The 5gγ level of He⁺ beside an antiproton at R = 12 bohr

An electron in ℝ³ has H = −½Δ − 2/r_A + 1/r_B in atomic units, with A and B fixed 12 apart. In ξ = (r_A+r_B)/12 and η = (r_B−r_A)/12, 5gγ has axial angular momentum m = 4, no node in ξ and no node in η. We enclose the 5gγ eigenvalue E.

Bounds are rounded outwards (lower ones down, upper ones up). Gaps and percentages come from the printed numbers, unless stated otherwise.

At R = 0 the level is the 5g state of charge 1, at −1/50. At large R, 5gγ becomes A's n = 5 parabolic state with n₁ = 0, n₂ = 0, at −2/25.

With E = −(1/72)p², 2r_Ar_B(H−E) splits into
X = −∂(ξ²−1)∂ + 16/(ξ²−1) + p²(ξ²−1) − 12ξ on ξ > 1 and Y = −∂(1−η²)∂ + 16/(1−η²) + p²(1−η²) − 36η on |η| < 1.
Let α be X's lowest eigenvalue, and β Y's lowest. Both grow with p, and they cancel at the p of 5gγ. So any p and λ with α ≥ λ ≥ −β prove E ≥ −(1/72)p², and the reverse inequalities prove the reverse.

For a lower bound take p = 1.445 and λ = −12.1, and put ν = 12/2p = 1200/289 and x = 2.89(ξ−1). Expand in Laguerre functions, f = x² e^(−x/2) Σ cₖLₖ⁽⁴⁾(x), whose squared norms go as the binomials C(k+4,4). X is the diagonal 5.78(k+5/2) − ν(ν−1) − 12, plus D†D with D = x d/dx + x/2 − 911/289, minus 23.12/(x+5.78). D†D is a sum of squares that link neighbouring k. The last term is −4 plus more squares, since f²x/(x+5.78) is the minimum of (f−d)² + xd²/5.78 over a second series d with coefficients dₖ. Dropping the squares that reach k ≥ 2 can only lower X + 12.1. It leaves a diagonal tail ≥ 9.02 and this form, exact in the proof and rounded here:
−2.539c₀² + 16.21c₁² + (1.152c₀ + 5c₁)² + 4(c₀ − d₀)² + 20(c₁ − d₁)² + 3.460(d₀ − d₁)².
Gaussian elimination, here and below on the exact form, gives the pivots 7.46 (d₀), 0.644 (c₀), 16.5 (d₁), 8.97 (c₁). Each negative one counts an eigenvalue under λ, and with no negative pivot, α ≥ −12.1.

On series Σ (2l+1)uₗPₗ⁽⁴⁾(η) of associated Legendre functions, Y − 12.1 has the form Σ C(l+4,8)[(2l+1)(l²+l−48.1)uₗ² + 36(l+5)(uₗ−uₗ₊₁)² + 2.088025(l+5)(l+6)(uₗ−uₗ₊₂)²/(2l+3)]. Dropping the squares that reach l ≥ 10 leaves a tail ≥ 61.9 and this symmetric 6×6 band matrix:
l | diagonal | to l+1 | to l+2 | pivot
4 | 88.18 | −324 | −17.08 | 88.2
5 | 1931 | −3240 | −159.0 | 741
6 | 18335 | −17820 | −826.9 | 3605
7 | 111973 | −71280 | −3162 | 16701
8 | 504885 | −231660 | – | 163114
9 | 1.259×10⁶ | – | – | 887926
With no negative pivot, β ≥ 12.1 and E ≥ −(1/72)(1.445)² ≥ −0.02901.

For an upper bound keep every square, but set the coefficients with k ≥ 2 or l ≥ 10 to zero, which can only raise α and β. At p = 1.435, λ = −12.2 and ν = 1200/287, X + 12.2 gives
−2.751c₀² + 14.94c₁² + (1.181c₀ + 5c₁)² + 5(0.1812c₁)² + 4(c₀ − d₀)² + 20(c₁ − d₁)² + 3.484(d₀ − d₁)² + 20.91d₁²,
which is about −1.4 at (d₀, c₀, d₁, c₁) = (4, 8, 0, −1), so α < −12.2. Y − 12.2 gives Σ C(l+4,8)[(2l+1)(l²+l−48.2)uₗ² + 36(l+5)(uₗ−uₗ₊₁)² + 2.059225(l+5)(l+6)(uₗ−uₗ₊₂)²/(2l+3)], which is about −3209 at (u₄, u₅, u₆, u₇, u₈, u₉) = (100, 27, 6, 1, 0, 0). So β < 12.2 and E < −0.02860.

Keeping N Laguerre and L Legendre terms, and tuning p, gives these bounds on E. The spreads are the distances between the two bounds on α, and on β, at the true p.
N | L | α spread | β spread | lower | upper | gap/(−E) | time
0 | 0 | – | – | −0.156 | none | – | 7 ms
2 | 2 | 0.001 | 22 | −0.0873 | −0.0254 | 215% | 8 ms
2 | 4 | 0.001 | 2 | −0.0312 | −0.0287 | 8.7% | 7 ms
2 | 6 | 0.001 | 0.005 | −0.0288270 | −0.0288187 | 0.029% | 9 ms
3 | 8 | 3×10⁻⁵ | 5×10⁻⁶ | −0.028819978 | −0.028819927 | 0.00018% | 8 ms
4 | 10 | 5×10⁻⁶ | 2×10⁻⁹ | −0.0288199495 | −0.0288199431 | 2.2×10⁻⁵% | 9 ms
5 | 10 | 8×10⁻⁷ | 2×10⁻⁹ | −0.0288199456 | −0.0288199444 | 4.2×10⁻⁶% | 10 ms
The first row, with no squares, solves 10p + 6/p − 36/p² = 32. With long cuts but one whole group of squares omitted, the bound is −0.0995 without 36(1−η) (245% too low), −0.0316 without the differences of the dₖ (9.6% too low), −0.0313 without p²(1−η²) (8.6% too low) and −0.0300 without D†D (4.1% too low).

Uncertified, the eigenfunctions of X and Y for 5gγ have ⟨ξ⟩ = 3.090, ⟨ξ²⟩ = 10.35, ⟨η⟩ = 0.454 and ⟨η²⟩ = 0.255. So ⟨1/r_A⟩ = (1/6)(3.090 + 0.454)/(10.35 − 0.255) = 0.0585, ⟨1/r_B⟩ = (1/6)(3.090 − 0.454)/(10.35 − 0.255) = 0.0435. Their unrounded values give ⟨−½Δ⟩ = 0.0447 and, by the virial theorem, dE/dR = −0.0013.

Changing B's charge at R = 12, cuts that reach a gap of 0.01% before rounding give:
Z_B | p | N | L | E
0 | 2.4 | 3 | 6 | [−0.080005, −0.079999]
−0.25 | 2.2 | 3 | 6 | [−0.065935, −0.065929]
−0.5 | 1.9 | 3 | 7 | [−0.052656, −0.052654]
−0.75 | 1.7 | 3 | 7 | [−0.040247, −0.040246]
−1 | 1.4 | 2 | 7 | [−0.028822, −0.028819]
−1.25 | 1.2 | 3 | 7 | [−0.018559, −0.018557]
−1.5 | 0.84 | 4 | 7 | [−0.0097723, −0.0097713]
The lowest m = 4 level is concave in Z_B, with slope −⟨1/r_B⟩, so the chords beside −1 prove 0.0410 ≤ ⟨1/r_B⟩ ≤ 0.0458.